A ground-state bootstrap for a spin-½ chain with XZX, XX and X terms

Each site n ∈ ℤ has a spin ½, with Pauli matrices Xₙ, Yₙ, Zₙ, and

H = Σₙ [−XₙZₙ₊₁Xₙ₊₂ + 0.5 XₙXₙ₊₁ + 2 Xₙ].

Without a trial state, bound ⟨XₙZₙ₊₂⟩ and the energy per site, e, in every translation-invariant ground state.

Bounds are rounded outwards (lower ones down, upper ones up). Widths and percentages come from the printed bounds.

A ground state is stationary and no local operator A can lower its energy, so ⟨[H, A]⟩ = 0 and ⟨A†[H, A]⟩ ≥ 0. Here

[H, Xₙ] = 2i(−Xₙ₋₁YₙXₙ₊₁),
[H, Yₙ] = 2i(2Zₙ + 0.5Xₙ₋₁Zₙ + 0.5ZₙXₙ₊₁ − Xₙ₋₂Zₙ₋₁Zₙ + Xₙ₋₁XₙXₙ₊₁ − ZₙZₙ₊₁Xₙ₊₂),
[H, Zₙ] = 2i(−2Yₙ − 0.5Xₙ₋₁Yₙ − 0.5YₙXₙ₊₁ + Xₙ₋₂Zₙ₋₁Yₙ + YₙZₙ₊₁Xₙ₊₂).

A semidefinite program over locally translation-invariant density matrices on four spins gives only ⟨XₙZₙ₊₂⟩ ≥ −1. Each line adds one equation, or the real part of one inequality, rescaled and with its strings translated to the origin. It was picked for its gain and brevity, from up to 12 violated ones tried at that step. Its value at the previous optimum and the program's new bound follow.
- A = X₁Y₂ − iX₁Z₂: ⟨6X₁ + 2X₁X₂ − 2Z₁X₂ − 3X₁Z₂X₃⟩ ≤ −4 (was 0.00), and now ⟨XₙZₙ₊₂⟩ ≥ −0.545.
- A = Y₁: ⟨4Z₁ + X₁Z₂ + Z₁X₂ + 2X₁X₂X₃ − 2X₁Z₂Z₃ − 2Z₁Z₂X₃⟩ = 0 (was 0.81), and now ⟨XₙZₙ₊₂⟩ ≥ −0.517.
- A = X₂ − 2iX₁Y₂ − 2X₁Z₂: ⟨20X₁ + Z₁ + 6X₁X₂ + 4X₁Z₂ − 8Z₁X₂ − 12X₁Z₂X₃ − 2X₁Z₂Z₃X₄⟩ ≤ −16 (was −15.25), and now ⟨XₙZₙ₊₂⟩ ≥ −0.475.
- A = X₁Y₂: ⟨Z₁ + 2X₁X₂ + 4X₁Z₂ + X₁Z₂X₃ − 2X₁Z₂Z₃X₄⟩ = 0 (was 0.29), and now ⟨XₙZₙ₊₂⟩ ≥ −0.458.

Starting afresh from ⟨XₙZₙ₊₂⟩ ≤ 1:
- A = 2Y₁X₂ + Y₁Z₂ − 2iZ₁X₂: ⟨28X₁ − 3Z₁ + 7X₁X₂ − 11X₁Z₂ − Z₁X₂ − 2X₁X₂X₃ − 16X₁Z₂X₃ − 2X₁Z₂Z₃ + 2Z₁Z₂X₃ + 2X₁Z₂Z₃X₄⟩ ≤ −16 (was 0.00), and now ⟨XₙZₙ₊₂⟩ ≤ 0.667.
- A = X₂ − 2iX₁Y₂ − 2X₁Z₂: ⟨20X₁ + Z₁ + 6X₁X₂ + 4X₁Z₂ − 8Z₁X₂ − 12X₁Z₂X₃ − 2X₁Z₂Z₃X₄⟩ ≤ −16 (was −13.29), and now ⟨XₙZₙ₊₂⟩ ≤ 0.384.
- A = X₁Y₂X₃: ⟨2X₁ + X₁Z₂ + Z₁X₂ + 4X₁Z₂X₃⟩ = 0 (was 1.69), and now ⟨XₙZₙ₊₂⟩ ≤ 0.038.
- A = Z₁Y₂: ⟨4Y₁Y₂ − 4Z₁Z₂ + 2X₁Z₃ + X₁Y₂Y₃ − Z₁Z₂X₃ − 2X₁Z₂Y₃Y₄ + 2Z₁Z₂Z₃X₄⟩ = 0 (was 0.69), and now ⟨XₙZₙ₊₂⟩ ≤ 0.011.

Starting afresh from e ≤ 2.664:
- A = 3Y₁Y₂ − iZ₁Y₂: ⟨43X₁ + 22X₁X₂ − 6X₁Z₂ + 3X₁X₂X₃ − 21X₁Z₂X₃ − 6X₁X₂Z₃X₄⟩ ≤ −12 (was 73.40), and now e ≤ 0.019.
- A = X₂ − iX₁Y₂ − X₁Z₂: ⟨8X₁ + Z₁ + 2X₁X₂ + 4X₁Z₂ − 4Z₁X₂ − 7X₁Z₂X₃ − 2X₁Z₂Z₃X₄⟩ ≤ −8 (was 4.48), and now e ≤ −1.013.
- A = Y₁X₂ − iZ₁X₂: ⟨6X₁ + 2X₁X₂ − 2X₁Z₂ − 3X₁Z₂X₃⟩ ≤ −4 (was −2.38), and now e ≤ −1.499.

The state may be averaged over complex conjugation and over the Pauli strings that commute with H, which settles many equations. With the remaining ones that fit the window (for single strings A within it), and the inequalities of all A on k adjacent spins, the bounds are as follows. Widths are those of e, relative to the estimate |e| ≈ 1.8872 from the trial state below.

spins | k | equations | ⟨XₙZₙ₊₂⟩ | e | width / |e| | time
3 | 1 | 2 | −0.644 to 0.807 | −1.888 to −0.779 | 59% | 0.08 s
4 | 2 | 8 | −0.412 to −0.110 | −1.888 to −1.701 | 9.9% | 0.2 s
5 | 3 | 36 | −0.3110 to −0.3099 | −1.88721 to −1.88719 | 0.0011% | 3 s
6 | 3 | 152 | −0.31016 to −0.31006 | −1.88721 to −1.88719 | 0.0011% | 33 s

A matrix-product state of bond dimension 4 has ⟨XₙZₙ₊₂⟩ = −0.3101 and proves e ≤ −1.8872. On five spins:

conditions | ⟨XₙZₙ₊₂⟩
equations only | −0.472 to 0.543
equations, k = 1 | −0.366 to 0.378
equations, k = 2 | −0.333 to −0.136
equations, k = 3 | −0.3110 to −0.3099
e ≤ −1.8872 only | −0.3113 to −0.3092
equations, k = 3, e ≤ −1.8872 | −0.3110 to −0.3099

The interval from commutators, of width 0.0011, is 1.9 times narrower than the one from the trial energy, of width 0.0021. Without a trial state, the best bounds are −0.31016 ≤ ⟨XₙZₙ₊₂⟩ ≤ −0.31006 and −1.88721 ≤ e ≤ −1.88719. They come from the first table's row for six spins. The programs' certificates are not printed.